Bottom of the lowest band, from local energies, in an orthorhombic lattice with space group Pmm2

A particle in the infinite continuum has H = −∇² + V, where

V = 2 C₁ − 2 C₂ + 2 C₃ − 2 C₄
C₁ = cos x
C₂ = cos z
C₃ = cos x cos y
C₄ = cos x sin z

The coordinates are the phases bᵢ·r of the cell's reciprocal basis, so ∇² = ∂x² + 1.5∂y² + 2∂z², with energies in units of ħ²b₁²/2m. Reciprocal vectors G = (h, j, l) have integer entries, and |G|² = h² + 1.5j² + 2l². Bound the least energy E₀, which is measured from V's mean.

Bounds are rounded outwards (lower ones down, upper ones up). Percentages come from the printed numbers.

Term by term V ≥ −(2×1 + 2×1 + 2×1 + 2×1) = −8, and subdividing the cell proves V ≥ v = −6.83. To improve on E₀ ≥ −6.83, write H = (∇ + ∇S)†·(∇ + ∇S) + ε, with S real and periodic. Here ε = V + ∇²S − |∇S|² is the local energy of exp(−S). The first term is nonnegative and annihilates exp(−S), so min ε ≤ E₀ ≤ max ε (Barta).

Build S from C₁, C₂, C₃ and C₄. Each symmetrized wave C below has −∇²C = tC, so its coefficient in ∇Cᵢ·∇Cⱼ is that in CᵢCⱼ times (tᵢ + tⱼ − t)/2.

wave | t | size at most
C₁ | 1 | 1
C₂ | 2 | 1
C₃ | 2.5 | 1
C₄ | 3 | 1
C₅ = cos y | 1.5 | 1
C₆ = sin z | 2 | 1
C₇ = cos x cos z | 3 | 1
C₈ = cos y sin z | 3.5 | 1
C₉ = cos 2x | 4 | 1
C₁₀ = cos x cos y cos z | 4.5 | 1
C₁₁ = cos 2x cos y | 5.5 | 1
C₁₂ = cos 2x sin z | 6 | 1
C₁₃ = cos 2y | 6 | 1
C₁₄ = cos 2x cos y sin z | 7.5 | 1
C₁₅ = cos 2z | 8 | 1
C₁₆ = cos x sin 2z | 9 | 1
C₁₇ = cos 2x cos 2y | 10 | 1
C₁₈ = cos 2x cos 2z | 12 | 1

C₁² = 1/2 + (1/2) C₉, so |∇C₁|² = 1/2 − (1/2) C₉
C₁C₂ = C₇, so ∇C₁·∇C₂ = 0
C₁C₃ = (1/2) C₅ + (1/2) C₁₁, so ∇C₁·∇C₃ = (1/2) C₅ − (1/2) C₁₁
C₁C₄ = (1/2) C₆ + (1/2) C₁₂, so ∇C₁·∇C₄ = (1/2) C₆ − (1/2) C₁₂
C₂² = 1/2 + (1/2) C₁₅, so |∇C₂|² = 1 − C₁₅
C₂C₃ = C₁₀, so ∇C₂·∇C₃ = 0
C₂C₄ = (1/2) C₁₆, so ∇C₂·∇C₄ = −C₁₆
C₃² = 1/4 + (1/4) C₉ + (1/4) C₁₃ + (1/4) C₁₇, so |∇C₃|² = 5/8 + (1/8) C₉ − (1/8) C₁₃ − (5/8) C₁₇
C₃C₄ = (1/2) C₈ + (1/2) C₁₄, so ∇C₃·∇C₄ = (1/2) C₈ − (1/2) C₁₄
C₄² = 1/4 + (1/4) C₉ − (1/4) C₁₅ − (1/4) C₁₈, so |∇C₄|² = 3/4 + (1/4) C₉ + (1/4) C₁₅ + (3/4) C₁₈

For S = s₁C₁ + s₂C₂ + s₃C₃ + s₄C₄, ε has mean −0.5 s₁² − s₂² − 0.625 s₃² − 0.75 s₄², and its terms include C₁ times 2 − s₁, C₂ times −2 − 2 s₂, C₃ times 2 − 2.5 s₃ and C₄ times −2 − 3 s₄.

The coefficients 2, −1, 0.8 and −2/3 would make ∇²S cancel V. Tuned for a term-by-term estimate, S = −0.25 C₂ + 0.5 C₃ − 0.5 C₄ gives
ε = −0.40625 + 2 C₁ − 1.5 C₂ + 0.75 C₃ − 0.5 C₄ + 0.25 C₈ − 0.09375 C₉ + 0.03125 C₁₃ − 0.25 C₁₄ + 0.25 C₁₆ + 0.15625 C₁₇ − 0.1875 C₁₈.
The waves add up to at most 5.969 in size, so E₀ ≥ −6.38.

Tuned for the true minimum, S = 0.4 C₁ − 0.5 C₂ + 0.61 C₃ − 0.4 C₄ gives
ε = −0.6825625 + 1.6 C₁ − C₂ + 0.475 C₃ − 0.8 C₄ − 0.244 C₅ + 0.16 C₆ + 0.244 C₈ − 0.0065125 C₉ + 0.244 C₁₁ − 0.16 C₁₂ + 0.0465125 C₁₃ − 0.244 C₁₄ + 0.21 C₁₅ + 0.4 C₁₆ + 0.2325625 C₁₇ − 0.12 C₁₈.
At (π, π/2, 0), ε ≈ −3.48, and subdivision proves −3.59 ≤ ε ≤ 3.4 everywhere.

Since min ε is concave in S, it can be maximized numerically, and then proved by subdivision. The listed waves join S in order of their terms' sizes in the last ε above. The shortfall is measured from the upper end of −2.8171 ≤ E₀ ≤ −2.8170, which Ritz's method and a Schur complement give in 642 fully symmetric functions (the ground state is positive, so it has that symmetry).

waves in S | rounded coefficients of C₁, C₂, C₃, C₄ | E₀ ≥ | relative shortfall | time
C₁, C₂, C₃ and C₄ | 0.39, −0.51, 0.62, −0.40 | −3.59 | 27% | 50 ms
+ C₅, C₁₆ | 0.76, −0.59, 0.21, −0.52 | −3.38 | 20% | 0.1 s
+ C₈, C₁₁, C₁₄ | 0.79, −0.59, 0.56, −0.52 | −3.22 | 14% | 0.3 s
+ C₆, C₁₂, C₁₅, C₁₇, C₁₈ | 0.83, −0.64, 0.74, −0.31 | −3.07 | 9.0% | 0.8 s
+ C₇, C₉, C₁₀, C₁₃ | 1.1, −0.59, 0.36, −0.42 | −2.97 | 5.4% | 1.5 s
+ 18 more from the previous row's ε | 1.3, −0.62, 0.45, −0.43 | −2.876 | 2.1% | 1.2 s

Second-order perturbation theory gives −2²×(1/2)/1 − 2²×(1/2)/2 − 2²×(1/4)/2.5 − 2²×(1/4)/3 ≈ −3.733, which is provably too low, by about 33% of |E₀|.

Scale V by λ, and compare the first row's bound and relative shortfall with those of the Schur complement on the 8 functions of least t, which lowers λV among the rest to a floor proved afresh for each λ. Barta's bounds use the unrounded coefficients.

λ | E₀ at most | floor of λV | rounded coefficients in S | Barta | Schur
0.25 | −0.2298 | −1.71 | 0.22, −0.20, 0.21, −0.14 | −0.496 (116%) | −0.2340 (1.8%)
1 | −2.8170 | −6.83 | 0.39, −0.51, 0.62, −0.40 | −3.59 (27%) | −4.41 (57%)
4 | −18.6 | −27.4 | 0.70, −1.1, 1.4, −0.97 | −19.8 (6.5%) | −28.2 (52%)
16 | −91.5 | −110 | 1.4, −2.3, 3.1, −2.1 | −92.9 (1.5%) | −125.4 (37%)

Barta's bound is the higher only at λ = 1, 4 and 16.